Moment hierarchy for the spin-1/2 XY model on the ruby lattice, J = (1, 0.3)

Spins 1/2 with Pauli matrices X, Y, Z sit on the infinite ruby lattice (3.4.6.4). Its 2D cell has six sites (A1 to A6), and A4(0,1) is A4 shifted by (0,1) cells. Each cell's twelve bonds form two symmetry classes:
class 1, J₁ = 1: A1–A3, A1–A6, A2–A4, A2–A5, A3–A6, A4–A5 (making triangles)
class 2, J₂ = 0.3: A1–A2, A1–A4(0,1), A2–A3(−1,0), A3–A5(0,1), A4–A6(−1,0), A5–A6 (making hexagons)
H = Σ J (XᵢXⱼ + YᵢYⱼ) counts each bond once. Bound the ground-state energy per site, e.

Bounds and proved ranges are rounded outwards (lower ends down, upper ends up). Gaps and percentages come from the printed numbers.

Let t₁, t₂ be the means of ⟨XX + YY⟩ over each class. Then e = t₁ + 0.3 t₂. Averaged over spin rotations about z, a bond has ⟨XX⟩ = ⟨YY⟩ = t/2. Squares give a first bound. Products are symmetrized, so that anticommuting strings cancel, and a string outside H is bounded by ±1.
Call A1 site 0 and A3, A6, A2, A4(0,1) sites 1 to 4, with T₁ = X₀X₁+X₀X₂+Y₀Y₁+Y₀Y₂ and T₂ = X₀X₃+X₀X₄+Y₀Y₃+Y₀Y₄. For V = 3.54 + T₁ + 0.34 T₂,
  0 ≤ V² = 12.5316 + 7.08 T₁ + 2.4072 T₂ + T₁² + 0.68 T₁T₂ + 0.1156 T₂².
On average T₁ = 2t₁, T₂ = 2t₂, T₁² ≤ 8 + 2t₁, T₁T₂ ≤ 8 and T₂² ≤ 12, so 16.16 t₁ + 4.8144 t₂ ≥ −27.3588.
Multiplying by 0.06188 gives e ≥ −1.69297 + R, with the remainder R = 0.00002 t₁ + 0.00209 t₂ (rounded away from zero). Since t₁ ≥ −2 and t₂ ≥ −2, R ≥ −0.00422. So e ≥ −1.6972.

Any state bounds e from above. These repeat a unit along the given cell vectors, perhaps with commuting or disjoint gates on top, so that interval arithmetic can evaluate them on the infinite lattice.
optimized unit | repeated by | e ≤
18 unentangled spins | (1,1) (1,−2) | −0.8 + 10⁻⁶
18 spins with 36 commuting gates exp(−iθSᶻSᶻ), one a bond, in local axes | (1,1) (1,−2) | −0.8802
one 12-site and one 6-site cluster | (1,1) (1,−2) | −0.8867
one 12-site and one 6-site cluster joined by four 4-site and one 2-site gate | (1,1) (1,−2) | −0.8965

The matrix ⟨P†Q⟩ over any list of operators is positive semidefinite in every state. A ground state averaged over symmetries keeps its energy, so entries can be equated under translations and 12 point operations, and many vanish or coincide by spin symmetries and time reversal. Optimizing over the remaining entries, or moments, is a semidefinite program, whose dual certificate is verified in interval arithmetic. The list is centred on A1, with 1 included, and reach is the sum of an operator's sites' distances from the centre, in bonds. For example, with A1, A3, A2, A6 as sites 0 to 3, the matrix's real part includes
P \ Q | X₀ | X₁ | X₂ | iZ₀Y₂ | iZ₀Y₃
X₀ | 1 | (1/2)t₁ | (1/2)t₂ | (1/2)t₂ | (1/2)t₁
X₁ | (1/2)t₁ | 1 | ⟨X₁X₂⟩ | 0 | 0
X₂ | (1/2)t₂ | ⟨X₁X₂⟩ | 1 | −⟨Z₀Z₂⟩ | 0
iZ₀Y₂ | (1/2)t₂ | 0 | −⟨Z₀Z₂⟩ | 1 | ⟨Y₂Y₃⟩
iZ₀Y₃ | (1/2)t₁ | 0 | 0 | ⟨Y₂Y₃⟩ | 1

rung | operators added (how many) | moments | e ≥ | relative gap to −0.8965 | uncertified t₁, t₂ | seconds
1 | X, Y, Z to reach 1 (15); H's own bond strings to reach 1 (8) | 10 | −1.2159 | 36% | −0.85, −1.22 | <0.1
2 | X, Y, Z to reach 3 (75); H's own bond strings to reach 6 (76) | 207 | −1.0881 | 21% | −0.67, −1.40 | 0.1
3 | other Pauli strings on bonds to reach 4 (126) | 473 | −0.9795 | 9.3% | −0.64, −1.12 | 0.2
4 | products of spins two steps apart to reach 2 (117) | 1137 | −0.9687 | 8.1% | −0.63, −1.13 | 1
5 | three-spin products to reach 2 (162) | 1285 | −0.9542 | 6.4% | −0.63, −1.09 | 2
6 | X, Y, Z to reach 4 (123); H's own bond strings to reach 8 (134); other Pauli strings on bonds to reach 6 (266); products of spins two steps apart to reach 4 (378); three-spin products to reach 4 (594) | 6708 | −0.9379 | 4.6% | −0.62, −1.06 | 75
Three-spin products live on connected triples.

Starting from rung 5's −0.9542, each group of operators is either dropped or extended by one shell, and the extensions' gains were used to choose rung 6:
operators | e ≥ if dropped | next reach (how many) | moments | e ≥ if extended
X, Y, Z | −0.9592 | 4 (123) | 1796 | −0.9529
H's own bond strings | −0.9554 | 7 (124) | 1588 | −0.9529
other Pauli strings on bonds | −0.9615 | 5 (238) | 1908 | −0.9486
products of spins two steps apart | −0.9594 | 3 (171) | 1475 | −0.9532
three-spin products | −0.9687 | 3 (432) | 1593 | −0.9470
Dropping three-spin products costs most, 0.0145 or 25% of that rung's gap. Of the extensions that were run, that of three-spin products gains most, 0.0072 or 12% of that rung's gap.

Rung 6 raises the −1.6972 worked out above to −0.9379, with a separate certificate that isn't printed. So −0.9379 ≤ e ≤ −0.8965, which is 0.0965 to 0.1379 below the unentangled state's −0.8. Diagonalizing 12 sites with periods (1,0) (1,−2) gives an uncertified −0.8971. Minimizing and maximizing a mean under rung 5 and e ≤ −0.8965 bounds it too.
symmetry-averaged mean | rung 6, uncertified | best trial state | proved range
t₁ | −0.621 | −0.609 | −0.667 to −0.514
t₂ | −1.057 | −0.959 | −1.275 to −0.766
XX on A1–A5 (2 steps) | 0.197 | not run | −0.003 to 0.372
XX on A1–A4 (2 steps) | 0.182 | not run | −0.086 to 0.293
XX on A1–A5(1,0) (3 steps) | −0.378 | not run | −0.694 to 0.447
XX on A1–A5(−1,1) (3 steps) | −0.381 | not run | −0.690 to 0.278
XX on A1–A2(1,−1) (4 steps) | 0.185 | not run | not run

At other values of J₂, rung 5 and a state with commuting gates, its repeating unit and angles chosen afresh for each row, give these bounds, beside the rung's uncertified means:
J₂ | e ≥ | e ≤ | relative gap | t₁ | t₂ | XX on A1–A5
−0.3 | −0.9542 | −0.8848 | 7.8% | −0.63 | 1.09 | −0.20
−0.1 | −0.7513 | −0.7105 | 5.7% | −0.66 | 0.91 | −0.15
0.1 | −0.7513 | −0.7162 | 4.9% | −0.66 | −0.91 | 0.15
0.5 | −1.1825 | −1.0861 | 8.9% | −0.59 | −1.18 | 0.22
0.7 | −1.4227 | −1.3034 | 9.2% | −0.57 | −1.22 | 0.23
1.1 | −1.9192 | −1.7586 | 9.1% | −0.54 | −1.26 | 0.23